Ground state of a quantum tree with three Dirichlet ends

The wires are AD, EF of length 2; AC, DE, DO, EO of length 3; AB, FG, FO of length 6. On each, the Hamiltonian is −d²/dx². At an end marked O, ψ = 0. At the vertices A to G, ψ is continuous and its outgoing slopes add up to zero. Bound the lowest level λ₁.

Bounds are rounded outwards (lower ones down, upper ones up), and the tabulated energies are rounded up. Gaps come from the printed bounds.

The total length is 34, and cutting AB, AC, AD or FG would isolate a part from O, so rearrangement onto an interval with one free end gives λ₁ ≥ π²/4624 ≥ 0.00213.

The torsion function w solves −w″ = 1. Its vertex values, named after the vertices, obey Σ(own − neighbour's)/ℓ = Σℓ/2, summed over a vertex's wires, of lengths ℓ:

6A − B − 2C − 3D = 33
−A + B = 18
−2A + 2C = 9
−3A + 7D − 2E = 24
−2D + 7E − 3F = 24
−3E + 5F − G = 42
−F + G = 18

So (A, B, C, D, E, F, G) = (558, 738, 603, 358, 296, 372, 552)/10.

wire | ℓ | w, with x from the first end | maximum | ∫w | ∫w²
AB | 6 | 279/5 + 6x − x²/2 | 369/5 at B | 2034/5 | 27753.8
AC | 3 | 279/5 + 3x − x²/2 | 603/10 at C | 882/5 | 10377.7
AD | 2 | 279/5 − 9x − x²/2 | 279/5 at A | 1384/15 | 4323.3
DE | 3 | 179/5 − 17x/30 − x²/2 | 179/5 at D | 2007/20 | 3366.7
EF | 2 | 148/5 + 24x/5 − x²/2 | 186/5 at F | 1012/15 | 2285.5
FG | 6 | 186/5 + 6x − x²/2 | 276/5 at G | 1476/5 | 14696.6
DO | 3 | 179/5 − 313x/30 − x²/2 | 179/5 at D | 1119/20 | 1364.2
EO | 3 | 148/5 − 251x/30 − x²/2 | 148/5 at E | 933/20 | 944.8
FO | 6 | 186/5 − 16x/5 − x²/2 | 186/5 at F | 648/5 | 3502.1

For a positive function, the least value of −w″/w is a lower bound (Barta), so λ₁ ≥ 1/max w ≥ 0.01355. As a trial state, w gives λ₁ ≤ ∫w/∫w² ≈ 1370.7/68615, at most 0.01998.

Grounding one more vertex (ψ = 0 there) gives a lowest level of at most λ₂. The new torsion function peaks at 606/13 for A, 558/11 for B, 1149/23 for C, 834/19 for D, 59 for E, 129/2 for F and 489/7 for G. With D grounded it has A = 20, B = 38, C = 49/2, E = 276/19, F = 492/19, G = 834/19 and peaks at G, so Barta gives λ₂ ≥ 0.0227.

With more digits, the energy of w is 1370.683/68614.76 ≈ 0.0199765, and its variance is 34/68614.76 − 0.0199765² ≈ 9.65×10⁻⁵. Temple's bound is 0.0199765 − 9.65×10⁻⁵/(0.0227 − 0.0199765), which leaves nothing. Each further step solves −v″ = w and replaces w by v. The table gives its energy and variance, and Temple's bound both with λ₂ ≥ 0.0227 and with λ₂ ≥ 0.0323, which an exact count of levels proves.

step | upper | variance | lower, with 0.0227 | with 0.0323 | smaller gap/upper | time so far
1 | 0.01998 | 9.65×10⁻⁵ | no bound | 0.01214 | 39% | <1 ms
2 | 0.01900 | 5.11×10⁻⁶ | 0.01761 | 0.01861 | 2.1% | 2 ms
3 | 0.01878 | 1.47×10⁻⁶ | 0.01840 | 0.01867 | 0.59% | 4 ms
4 | 0.018709 | 4.9×10⁻⁷ | 0.018586 | 0.018672 | 0.20% | 6 ms

With the bound on λ₂ at 1.73 times the last energy, this converges slowly. On a wire of length ℓ, a solution of energy k² is fixed by its end values, which allows an exact count. The number of levels below k² is Σ⌊kℓ/π⌋ plus the number of negative Gaussian pivots of the vertex matrix with diagonal Σ cot kℓ and off-diagonals −1/sin kℓ.

Here every kℓ is below π, so only the pivots count.

k | pivots, A to G | count
0.1366 | 6.80, 0.659, 0.990, 1.52, 4.02, 2.02, 0.0062 | 0
0.1367 | 6.80, 0.658, 0.988, 1.51, 3.99, 1.99, −0.0066 | 1

The count alone gives 0.018659 ≤ λ₁ ≤ 0.018687. The iteration's best lower bound is sharper, so in all 0.018672 ≤ λ₁ ≤ 0.018687.